SU(4) electrons at fillings 1/5, 2/3 and 5/3 of graphene's N = 2 Landau level, near a stronger dielectric

Electrons with four degenerate flavours on the infinite plane are confined to graphene's N = 2 Landau level, with ν particles per flux quantum. Lengths are in magnetic lengths ℓ, and energies in e²/ℓ. A half-space with 9 times the host's permittivity begins at distance 3, which gives each unit charge an image −0.8. The pair potential is v(r) = 1/r − 0.8/√(r² + 36), with transform v̂(k) = 2π(1 − 0.8 exp(−6k))/k. The level's form factor is F = 1 − (3/4)x + (1/16)x², with x = k². We bound ε, the least interaction energy per particle less the uniform mean field, over all flavour states, in this projected model.

Bounds are rounded outwards: lower ones and their terms down, and upper ones (the trial states' energies) up. Gaps and percentages come from the printed numbers.

The guiding centres Rⱼ have a structure factor s = ⟨|Σⱼ exp(ik·Rⱼ)|²⟩/N ≥ 0, averaged over angles and without the mean density's peak. Write x = k² and [f] = ∫s f exp(−x/2) dx. A particle has on average aₘ = 2ν − 2(−1)ᵐ + [Lₘ] ≥ 0 partners of relative angular momentum m, with Laguerre's Lₘ(x). Swapping a pair's flavours gives −(−1)ᵐ, so the SU(4) generators' structure factor, also nonnegative, has moments [Lₘ]′ = 15/2 − (5/4)aₘ for even m and −15/2 + (3/4)aₘ for odd m. With U = (1 − (3/4)x + (1/16)x²)² v̂/(4π), ε = ε₀ + [U]/2, where ε₀ = −½∫U exp(−x/2) dx = −0.29424, rounded down. Since s ≥ 0, any W ≤ U has [W] ≤ [U], and any Y ≥ 0 has [Y] ≥ 0. A certificate is a W whose moment the constraints bound from below. Interval arithmetic proves each inequality for all x > 0.

ν = 1/5.
W = 0.112905L₀ + 0.0277625L₁ + 0.0638675L₂ + 0.0523125L₃ + 0.0268875L₄ + 0.0055025L₅ = 0.2892375 − 0.4474975x + 0.437155x²/2 − 0.2148875x³/6 + 0.0544x⁴/24 − 0.0055025x⁵/120 ≤ U
Y = 0.00002L₀ − 0.00001L₁ + 0.00001L₂ − 0.00001L₃ + 0.00001L₄ − 0.00001L₅ = 0.00001 + 0.00003x − 0.00006x²/2 + 0.00007x³/6 − 0.00004x⁴/24 + 0.00001x⁵/120 ≥ 0

x | 0.5 | 1 | 1.5 | 2.5 | 4 | 5.7 | 9.5 | 13.8
U | 0.2869 | 0.0487 | 0.0001 | 0.0742 | 0.2500 | 0.3243 | 0.0381 | 0.8769
W | 0.1158 | 0.0267 | 0.00004 | 0.0611 | 0.2377 | 0.3243 | −0.0279 | 0.8729
Y | 0.00002 | 0.00002 | 0.00002 | 0.00002 | 0.0001 | 0.0001 | 0.0005 | 0.0066

So [W] − [Y]′ = 0.23564 − 0.578475ν + 0.11293a₀ + 0.02777a₁ + 0.06388a₂ + 0.05232a₃ + 0.0269a₄ + 0.00551a₅, and ε ≥ −0.29424 + 0.05997 = −0.23427.

ν = 2/3. No short certificate was found that gains much.

ν = 5/3. No short certificate was found that gains much.

Upper bounds come from Hartree–Fock states with full flavours and one partly filled. Uniform occupation f of a flavour gives its particles fε₀. Two crystals that converged poorly are left out.

State | ν = 1/5 | ν = 2/3 | ν = 5/3
uniform occupation | −0.0588 | −0.1961 | −0.2550
stripes | −0.1788 (period 5.6) | −0.2530 (period 5.5) | −0.2777 (period 5.5)
triangular Wigner crystal | −0.2079 | −0.2498 (of holes) | −0.2764 (of holes)
triangular crystal of 2-particle bubbles | −0.1738 | −0.2603 (of holes) | −0.2806 (of holes)
triangular crystal of 3-particle bubbles | −0.1049 | −0.2474 (of holes) | −0.2755 (of holes)

Optimized lower bounds follow, first from the pair constraints up to a given m, and last with one group of them left out.

Constraints | ν = 1/5 | ν = 2/3 | ν = 5/3 | Time
s ≥ 0 alone | −0.2943 | −0.2943 | −0.2943 | –
m ≤ 1 | −0.2943 | −0.2943 | −0.2943 | 0.08 s
m ≤ 3 | −0.2711 | −0.2943 | −0.2943 | 0.09 s
m ≤ 5 | −0.2340 | −0.2943 | −0.2943 | 0.1 s
m ≤ 7 | −0.2313 | −0.2942 | −0.2943 | 0.1 s
m ≤ 11 | −0.2313 | −0.2941 | −0.2943 | 0.2 s
m ≤ 15 | −0.2311 | −0.2941 | −0.2943 | 0.3 s
m ≤ 19 | −0.2309 | −0.2941 | −0.2943 | 0.3 s
m ≤ 18 without aₘ ≥ 0 | −0.2943 | −0.2943 | −0.2943 | –
m ≤ 19 without the flavour channel | −0.2309 | −0.2941 | −0.2943 | –

With gaps relative to the best trial energy:
At ν = 1/5, −0.2309 ≤ ε ≤ −0.2079 (11%); at maximal polarization, the pair constraints of the one partly filled flavour give ε ≥ −0.2307.
At ν = 2/3, −0.2941 ≤ ε ≤ −0.2603 (13%); at maximal polarization, the pair constraints of the one partly filled flavour give ε ≥ −0.2769.
At ν = 5/3, −0.2943 ≤ ε ≤ −0.2806 (4.9%); at maximal polarization, the pair constraints of the one partly filled flavour give ε ≥ −0.2873.